Ground-state bootstrap of three capacitively coupled Josephson junctions

Superconducting islands 1, 2 and 3 and the ground, 0, are joined by the junctions 1–3 (area 0.5), 2–0 and 3–0. A junction of the default area, 1, has capacitance C and Josephson energy 6, in units of e²/2C. A further capacitance 2C joins each of 1–2 and 2–3. H = 4nᵀc⁻¹n + V, where c is the capacitance matrix in units of C, nⱼ = −i ∂/∂φⱼ counts Cooper pairs, with no cut-off, and
  V = −6 cos φ₂ − 6 cos φ₃ − 3 cos(φ₁ − φ₃).
Bound the ground energy E₀ on both sides.

Bounds, including derived ones, are rounded outwards (lower ones down, upper ones up). Gaps and growth factors come from the printed numbers.

Here c = [2.5, −2, −0.5; −2, 5, −2; −0.5, −2, 3.5], so the charging energy is (108n₁² + 128n₁n₂ + 104n₁n₃ + 68n₂² + 96n₂n₃ + 68n₃²)/29. The ground state is invariant under (φ₁, φ₂, φ₃) → (−φ₁, −φ₂, −φ₃). For an angle θ, write i[H, θ] = 2κm with [θ, m] = i, and V′ = i[m, V]. The stationarity of m sin tθ is the recursion 2κt⟨m cos tθ m⟩ = ⟨V′ sin tθ⟩ − ½κt³⟨cos tθ⟩. For instance, at t = 1:
  θ = φ₁ − φ₃: κ = 72/29, m = (7n₁ + 2n₂ − 2n₃)/9, V′ = (4 sin φ₂ − 4 sin φ₃ + 9 sin(φ₁ − φ₃))/3
    ⟨m cos θ m⟩ = (261 + 116⟨cos φ₁⟩ − 216⟨cos(φ₁ − φ₃)⟩ − 116⟨cos(φ₁ + φ₂ − φ₃)⟩ − 116⟨cos(φ₁ − 2φ₃)⟩ + 116⟨cos(φ₁ − φ₂ − φ₃)⟩ − 261⟨cos(2φ₁ − 2φ₃)⟩)/864
  θ = φ₂: κ = 68/29, m = (16n₁ + 17n₂ + 12n₃)/17, V′ = (102 sin φ₂ + 72 sin φ₃ + 12 sin(φ₁ − φ₃))/17
    ⟨m cos θ m⟩ = (1479 − 578⟨cos φ₂⟩ − 1479⟨cos 2φ₂⟩ − 1044⟨cos(φ₂ + φ₃)⟩ + 1044⟨cos(φ₂ − φ₃)⟩ − 174⟨cos(φ₁ + φ₂ − φ₃)⟩ + 174⟨cos(φ₁ − φ₂ − φ₃)⟩)/2312
  θ = φ₃: κ = 68/29, m = (13n₁ + 12n₂ + 17n₃)/17, V′ = (72 sin φ₂ + 102 sin φ₃ − 12 sin(φ₁ − φ₃))/17
    ⟨m cos θ m⟩ = (1479 + 174⟨cos φ₁⟩ − 578⟨cos φ₃⟩ − 1044⟨cos(φ₂ + φ₃)⟩ + 1044⟨cos(φ₂ − φ₃)⟩ − 1479⟨cos 2φ₃⟩ − 174⟨cos(φ₁ − 2φ₃)⟩)/2312

For a real periodic F, H is the local energy ε = (H exp F)/exp F plus a positive form in the operators ∂ⱼ − ∂ⱼF. Take
  F = 0.8 cos φ₂ + 0.8 cos φ₃ + 0.6 cos(φ₁ − φ₃)
  ∂₁F = −0.6 sin(φ₁ − φ₃)
  ∂₂F = −0.8 sin φ₂
  ∂₃F = −0.8 sin φ₃ + 0.6 sin(φ₁ − φ₃)
  ε = (−1412 − 192 cos φ₁ − 2990 cos φ₂ − 2990 cos φ₃ − 1095 cos(φ₁ − φ₃) + 544 cos 2φ₂ + 768 cos(φ₂ + φ₃) − 768 cos(φ₂ − φ₃) + 544 cos 2φ₃ + 192 cos(φ₁ + φ₂ − φ₃) + 192 cos(φ₁ − 2φ₃) − 192 cos(φ₁ − φ₂ − φ₃) + 324 cos(2φ₁ − 2φ₃))/725
A sum of squares proves ε ≥ −10, so E₀ ≥ −10. With more harmonics,
  F = 1.06 cos φ₂ + 1.06 cos φ₃ + 0.55 cos(φ₁ − φ₃) − 0.05 cos 2φ₂ − 0.02 cos(φ₂ + φ₃) + 0.3 cos(φ₂ − φ₃) − 0.05 cos 2φ₃
  ε = (−224553 − 23320 cos φ₁ − 246532 cos φ₂ − 246532 cos φ₃ + 2200 cos(φ₁ + φ₃) − 118500 cos(φ₁ − φ₃) − 13200 cos(φ₁ − φ₂) + 61506 cos 2φ₂ + 126232 cos(φ₂ + φ₃) − 105992 cos(φ₂ − φ₃) + 61506 cos 2φ₃ + 23320 cos(φ₁ + φ₂ − φ₃) + 23320 cos(φ₁ − 2φ₃) − 23320 cos(φ₁ − φ₂ − φ₃) − 18020 cos 3φ₂ − 18868 cos(2φ₂ + φ₃) + 28620 cos(2φ₂ − φ₃) − 18868 cos(φ₂ + 2φ₃) + 28620 cos(φ₂ − 2φ₃) − 18020 cos 3φ₃ + 27225 cos(2φ₁ − 2φ₃) − 2200 cos(φ₁ + 2φ₂ − φ₃) + 13200 cos(φ₁ + φ₂ − 2φ₃) − 2200 cos(φ₁ − 3φ₃) + 2200 cos(φ₁ − 2φ₂ − φ₃) + 850 cos 4φ₂ + 580 cos(3φ₂ + φ₃) − 1500 cos(3φ₂ − φ₃) + 1316 cos(2φ₂ + 2φ₃) + 3300 cos(2φ₂ − 2φ₃) + 580 cos(φ₂ + 3φ₃) − 1500 cos(φ₂ − 3φ₃) + 850 cos 4φ₃)/72500
Now ε ≥ −9.56, so E₀ ≥ −9.56.

At level L, an operator O combines products of up to L of V's exponentials, and of up to L − 1 with one nⱼ. Every state has ⟨O†O⟩ ≥ 0, and the ground state is stationary and has ⟨O†[H, O]⟩ ≥ 0 too. The least and greatest ⟨H⟩ that they allow bound E₀, by exactly checked semidefinite duals. The gap is from the lower bound to the best trial energy, relative to the zero-point energy, E₀ − min V ≈ 6.24.

L | operators | lower, from ⟨O†O⟩ alone | lower | upper | gap | seconds
1 | 10 | −9.44 | −9.30 | none | 0.087 | 0.09
2 | 46 | −8.812 | −8.775 | −6.29 | 0.0030 | 2

Trial states give E₀ ≤ −7.66 (a product state) and E₀ ≤ −8.756 (all |nⱼ| ≤ 9). With constraints left out at level 2:

restriction | lower | distance from the best trial energy grows by
no exponential multiplies an nⱼ | −8.89 | ×7.1
no product of two exponentials | −8.841 | ×4.5
no new operator uses φ₁ − φ₃ | −8.93 | ×9.2
no new operator uses φ₂ | −8.91 | ×8.1
no new operator uses φ₃ | −8.91 | ×8.1

The constraints bound other means too. The last two columns are uncertified.

mean of | certified at level 2, with ⟨H⟩ ≤ the trial energy | an optimum of ⟨O†O⟩ ≥ 0 at level 1 | product state
cos(φ₁ − φ₃) | [0.657, 0.699] | 0.70 | 0.39
cos φ₂ | [0.7921, 0.8010] | 0.80 | 0.78
cos φ₃ | [0.7921, 0.8010] | 0.80 | 0.80
n₁² | [0.315, 0.389] | 0.27 | 0.14
n₁n₂ | [−0.165, −0.113] | −0.11 | 0 within 10⁻⁴
n₃² | [0.794, 0.841] | 0.64 | 0.56

O = sin φ₂ − sin φ₃ − 0.7 sin(φ₁ − φ₃) has zero mean, ⟨O[H, O]⟩ ≤ 1.093 and ⟨O²⟩ ≥ 0.363, so E₁ − E₀ ≤ 3.012 (diagonalization gives 1.837). The harmonic approximation min V + ½Σω, with min V ≈ −15 and ω ≈ 2.05, 4.36, 6.93, gives −8.33, which is provably too high.